Five pairs in 16 evenly spaced levels, with constant pairing

A grain has 16 twofold levels at ε₁, …, ε₁₆ = 0, 1, …, 15. With b_i† creating a pair in level i and n_i = b_i†b_i = 0 or 1, H = Σ 2ε_i n_i − Σ G_ij b_i†b_j, where G_ij = 0.3 for all i and j. Bound the lowest energy E of 10 electrons that are all paired (4,368 states).

Bounds are rounded outwards (lower ones down, upper ones up). Gaps come from the printed numbers.

The best single filling of five levels gives E ≤ 20 − 1.5 = 18.5. Second-order perturbation theory lowers that by 0.3²/2 + 0.3²/4 + 0.3²/4 + 0.3²/6 + … (55 terms) ≈ 0.426, to 18.074, which the bounds below show to be over E. ⟨H⟩ is linear in the positive matrix P_ij = ⟨b_i†b_j⟩ of trace 5, and a single pair's energies are ≥ −0.54, 1.59, 3.63, 5.66, …, so E ≥ 5·(−0.54) = −2.70. Yang's cap of 5·12/16 = 15/4 on P's eigenvalues gives E ≥ (15/4)·(−0.54) + (5/4)·1.59 ≥ −0.04.

Projected BCS gives E ≤ 17.813 and diagonalization gives E ≤ 17.776, a gain of 0.724 on the single filling, and gaps are shares of that. Minimizing ⟨H⟩ under more and more conditions that every state obeys (⪰ 0 marks a Gram matrix) gives lower bounds:
(1) P ⪰ 0, ⟨n_i⟩ ≤ 1 and Σ⟨n_i⟩ = 5 (136 moments, 30 ms): E ≥ 9.298, gap 1171%. This optimum has |P(1,2)| = 1.00, above √((1 − ⟨n₁⟩)(1 − ⟨n₂⟩)) = √((1 − 1.00)(1 − 1.00)), which (2) forbids.
(2) Holes, ⟨b_i b_j†⟩ ⪰ 0 (136 moments, 40 ms): E ≥ 17.723, gap 7.3%.
(3) Positive density matrices for all 120 sets of two levels (256 moments, 0.3 s): E ≥ 17.723, no gain to these digits.
(4) ⟨n_i n_j⟩ ⪰ 0 and Σ_j ⟨n_i n_j⟩ = 5⟨n_i⟩ (256 moments, 0.3 s): E ≥ 17.749, gap 3.7%.
(5) The 32 matrices ⟨m b_i†b_j + (1 − m) b_j b_i†⟩ ⪰ 0, with m = n_k or 1 − n_k and i, j ≠ k (256 moments, 0.6 s): E ≥ 17.749, no gain to these digits.
(6) Both halves of (5) separately, with Σ_(k≠i,j) ⟨n_k b_i†b_j⟩ = 4 P_ij for i ≠ j (1,936 moments, 5 s): E ≥ 17.758, gap 2.5%.
At (5), dropping (2) gives 17.740, (3) gives 17.723 and (4) gives 17.729.

Some of the moments at some of these optima (uncertified), beside the trial states':
optimum | (1) | (2) | (4) | (6) | projected BCS | diagonalization
⟨n₁⟩ | 1.00 | 0.99 | 0.99 | 0.99 | 0.99 | 0.99
⟨n₂⟩ | 1.00 | 0.98 | 0.99 | 0.99 | 0.99 | 0.99
⟨n₃⟩ | 1.00 | 0.97 | 0.98 | 0.98 | 0.98 | 0.98
⟨n₄⟩ | 1.00 | 0.94 | 0.96 | 0.96 | 0.96 | 0.96
⟨n₅⟩ | 0.55 | 0.88 | 0.89 | 0.89 | 0.92 | 0.90
⟨n₆⟩ | 0.18 | 0.13 | 0.10 | 0.10 | 0.08 | 0.09
⟨n₇⟩ | 0.09 | 0.04 | 0.04 | 0.04 | 0.03 | 0.03
⟨n₈⟩ | 0.05 | 0.02 | 0.02 | 0.02 | 0.02 | 0.02
⟨n₉⟩ | 0.03 | 0.01 | 0.01 | 0.01 | 0.01 | 0.01
⟨n₁₆⟩ | 0.01 | 0.002 | 0.002 | 0.002 | 0.002 | 0.002
P(5,1) | 0.74 | 0.04 | 0.03 | 0.03 | 0.03 | 0.03
P(5,4) | 0.74 | 0.08 | 0.06 | 0.06 | 0.05 | 0.06
P(5,6) | 0.32 | 0.28 | 0.26 | 0.24 | 0.19 | 0.23
P(5,7) | 0.22 | 0.15 | 0.13 | 0.14 | 0.12 | 0.13
P(5,16) | 0.06 | 0.03 | 0.03 | 0.03 | 0.03 | 0.03
P's top eigenvalue | 5.00 | 1.31 | 1.25 | 1.24 | 1.21 | 1.22

So E is 17.758 to 17.776, with the lower bound from step (6), whose own certificate isn't printed. Other sectors are bounded by separate runs of step (6) and of the trial states. With levels 5 and 6 blocked by single electrons (energy 4 + 5) and four pairs in the rest, the total is 19.490 to 19.493. Breaking that pair changes the energy by 1.714 to 1.735, against 1 without interaction. With levels 4 and 6 blocked by single electrons (energy 3 + 5) and four pairs in the rest, the total is 20.453 to 20.456. Breaking that pair changes the energy by 2.677 to 2.698, against 2 without interaction.